A moment bootstrap for the Kondo lattice model on the stub chain at n = 1

Spin-½ electrons move on an infinite one-dimensional lattice with sites A, B and C in each cell. Each site i also has a localized spin ½, labelled i′. Each cell's bonds, with the far end's cell offset in brackets, are of two types:
  α (backbone): A–B, B–A(1)
  β (stubs): A–C
Coordination numbers are 3 for A, 2 for B, and 1 for C.

  H = −Σ_bonds t T_ij + Σ_sites J_K S_i·S_i′,

with T_ij = Σ_σ (c†_iσ c_jσ + h.c.), q_i = n_i − 1 and S_i the spin at i. Here t = 1 and J_K = −8. There is n = 1 electron per site, and e is the ground-state energy per site. Which families of operators raise the lower bound on e most?

Bounds on e are rounded outwards (lower ones down, upper ones up). Gaps and percentages come from the rounded bounds.

For any operators O_a, the matrix ⟨O_a† O_b⟩ is positive semidefinite. The expectation values (moments) of a ground state averaged over the symmetries of H, particle–hole included, obey this. So the least energy of all symmetric moments that do, and that have the given density, is a lower bound, which a sum of squares certifies. Sites are named by position, so B1 is site B of cell 1. The equations of motion
  [c↑(A1), H] = −[c↑(B0) + c↑(B1) + c↑(C1)] − 4(S(A1′)·σ c(A1))↑,
  [c↑(B0), H] = −[c↑(A0) + c↑(A1)] − 4(S(B0′)·σ c(B0))↑,
  [c↑(C0), H] = −c↑(A0) − 4(S(C0′)·σ c(C0))↑
suggest which O to try, with σ the Pauli matrices.

Positive density matrices on single bonds, kept throughout, give e ≥ −3.02828. At that optimum the amplitudes g = ⟨c†_i↑ c_j↑⟩ around the unprimed orbital of site A have Σg² = 3 × 0.3933² ≈ 0.464, above Pauli's limit ⟨n↑⟩(1 − ⟨n↑⟩) = 0.500 × 0.500 ≈ 0.250. Operators are taken from windows: those of radius 0 to 3, counted in bonds, around the site B0 hold 1, 3, 7 and 9 sites. Taking as O every c_i and c†_i in the largest window gives −2.88496. That optimum has Σg² = 3 × 0.279² ≈ 0.234. The orbital is empty, spin up, spin down or doubly occupied with probabilities 0.0575, 0.4425, 0.4425 and 0.0575, for which Cauchy–Schwarz allows 0.4425(√0.0575 + √0.0575)² ≈ 0.102, so no state has these moments. Adding b_iσ = (2n_i,−σ − 1)c_iσ and S_i′ c_i gives −2.54246. With windows of radius 0, 1, 2 and 3 this bound is −3.02828, −2.79124, −2.54480 and −2.54246.

Upper bounds come from trial states. Uncorrelated sites, filled at random so as to minimize just the on-site terms, have energy −2. A Fermi sea among frozen local spins (a net spin of 0.33 per site) gives e ≤ −2.42132. Matrix-product states of bond dimension 16, 40 and 100 give e ≤ −2.46240, −2.46313 and −2.46316, the last with Sᶻ = 1 per cell. A gap is the distance from a lower bound to −2.46316, relative to the energy −2 + 2.46316 = 0.46316 gained over the uncorrelated sites.

Each round now tries every remaining family and keeps the best. One-site operators fill the window of radius 3, and the others that of radius 2, which has 6 bonds. Here a pair i, j is a bond; a triple i, j, k is any three connected sites; l is two bonds from i. Adjoints and all spin components are included, and an index may be primed. A ground state also has ⟨[H, O]⟩ = 0, which is tried for number-conserving O of low degree whose equation needs no new moments. Trials above a size limit were skipped. Each entry is the rise of the rounded lower bound, in percent of the distance 0.07930 from −2.54246 to the upper bound, and 0 stands for anything under 0.05.
family | new moments at first | round 1 | round 2 | round 3 | round 4 | round 5 | round 6
{n_i, n_i², S_i S_i′, S_i, c†_i c_j} | 194 | 0.3 | 0 | 0.2 | 0.9 | 2.3 | kept
{c_i c_i, c_i c_j} | 28 | 0.1 | 0 | 0 | 0 | 0 | 0.1
q_i c_j | 59 | 7.1 | 1.9 | 1.9 | 1.2 | 1.3 | 1.2
S_i c_j | 216 | 52.9 | kept | kept | kept | kept | kept
c†_i c_j c_j | 58 | 3.6 | 1.9 | 1.9 | 1.4 | 1.6 | 1.4
S_i S_j | 250 | 0 | 3.5 | 1.3 | 1.7 | kept | kept
q_i q_j c_k | 209 | 0 | 0 | 0 | 0 | 0 | not tried
c_i c_j c_k | 35 | 0 | 0 | 0 | 0 | 0 | 0
S_i c_l | 266 | 21.0 | 16.0 | kept | kept | kept | kept
⟨[H, O]⟩ = 0 | 0 | 0.6 | 0.6 | 2.1 | kept | kept | kept
Once S_i c_j is in, the gain from S_i S_j grows from 0% to 3.5%. Once S_i c_l is in, the gain from ⟨[H, O]⟩ = 0 grows from 0.6% to 2.1%. Most of what q_i c_j offered in round 1 is also supplied by S_i c_j.

In the ladder each row adds to those above it. The last columns are some uncertified means at one optimum. Sums and limits use their unrounded values.
added | moments | largest matrix | seconds for this solve alone | lower bound | gap | S_i·S_i′ on A | S_i·S_i′ on B | S_i·S_i′ on C | T_ij on α | T_ij on β | Σg² | its Cauchy–Schwarz limit
bonds only | 64 | 10 | <0.1 | −3.02828 | 122% | 0.182 | 0.182 | 0.182 | 1.573 | 1.573 | 0.464 | 0.192
c_i | 68 | 10 | <0.1 | −2.88496 | 91% | 0.221 | 0.221 | 0.221 | 1.118 | 1.118 | 0.234 | 0.102
{b_i, S_i′ c_i} | 108 | 27 | <0.1 | −2.54246 | 17% | 0.191 | 0.213 | 0.228 | 0.826 | 0.914 | 0.138 | 0.177
S_i c_j | 324 | 51 | 0.1 | −2.50048 | 8.1% | 0.190 | 0.210 | 0.227 | 0.817 | 0.853 | 0.129 | 0.176
S_i c_l | 704 | 79 | 0.6 | −2.48781 | 5.3% | 0.191 | 0.210 | 0.227 | 0.804 | 0.832 | 0.124 | 0.176
⟨[H, O]⟩ = 0 | 704 | 79 | 0.5 | −2.48613 | 5.0% | 0.191 | 0.211 | 0.228 | 0.795 | 0.833 | 0.122 | 0.175
S_i S_j | 944 | 79 | 0.8 | −2.48482 | 4.7% | 0.190 | 0.210 | 0.227 | 0.798 | 0.837 | 0.123 | 0.179
{n_i, n_i², S_i S_i′, S_i, c†_i c_j} | 1367 | 79 | 2 | −2.48298 | 4.3% | 0.191 | 0.211 | 0.227 | 0.787 | 0.843 | 0.122 | 0.176
c†_i c_j c_j | 1501 | 91 | 2 | −2.48187 | 4.0% | 0.191 | 0.212 | 0.227 | 0.779 | 0.848 | 0.121 | 0.174
all the others at once | 2093 | 124 | 6 | −2.48126 | 3.9% | 0.191 | 0.211 | 0.227 | 0.780 | 0.847 | 0.121 | 0.174
A spin with three neighbours has Σ_j S_i·S_j ≥ −1.25. In the row 'c_i', the unprimed orbital of site A holds a spin with probability 0.885, which allows −1.106, yet the sum is −1.374. The later rows respect this to 0.01 on that orbital.

From the bound −2.48187 after round 6, leaving out {b_i, S_i′ c_i} costs 0.06930; c_i costs 0.05163; S_i c_j costs 0.03475; S_i c_l costs 0.01053; S_i S_j costs 0.00234; ⟨[H, O]⟩ = 0 costs 0.00209; {n_i, n_i², S_i S_i′, S_i, c†_i c_j} costs 0.00171; c†_i c_j c_j costs 0.00111.

The gap 0.01810 of the best bound splits among the terms of H by the difference of their uncertified means:
term | coefficient per site | mean in the bound | in the best trial state | part of the gap
S_i·S_i′ on A | −8/3 | 0.1913 | 0.1926 | −0.0035
S_i·S_i′ on B | −8/3 | 0.2114 | 0.2124 | −0.0027
S_i·S_i′ on C | −8/3 | 0.2269 | 0.2266 | 0.0008
T_ij on α bonds | −2/3 | 0.7805 | 0.7389 | 0.0277
T_ij on β bonds | −1/3 | 0.8466 | 0.8593 | −0.0042

Result: −2.48126 ≤ e ≤ −2.46316, a gap of 3.9%. The best mean-field energy found, −2.42132, is too high by 0.04184 to 0.05994.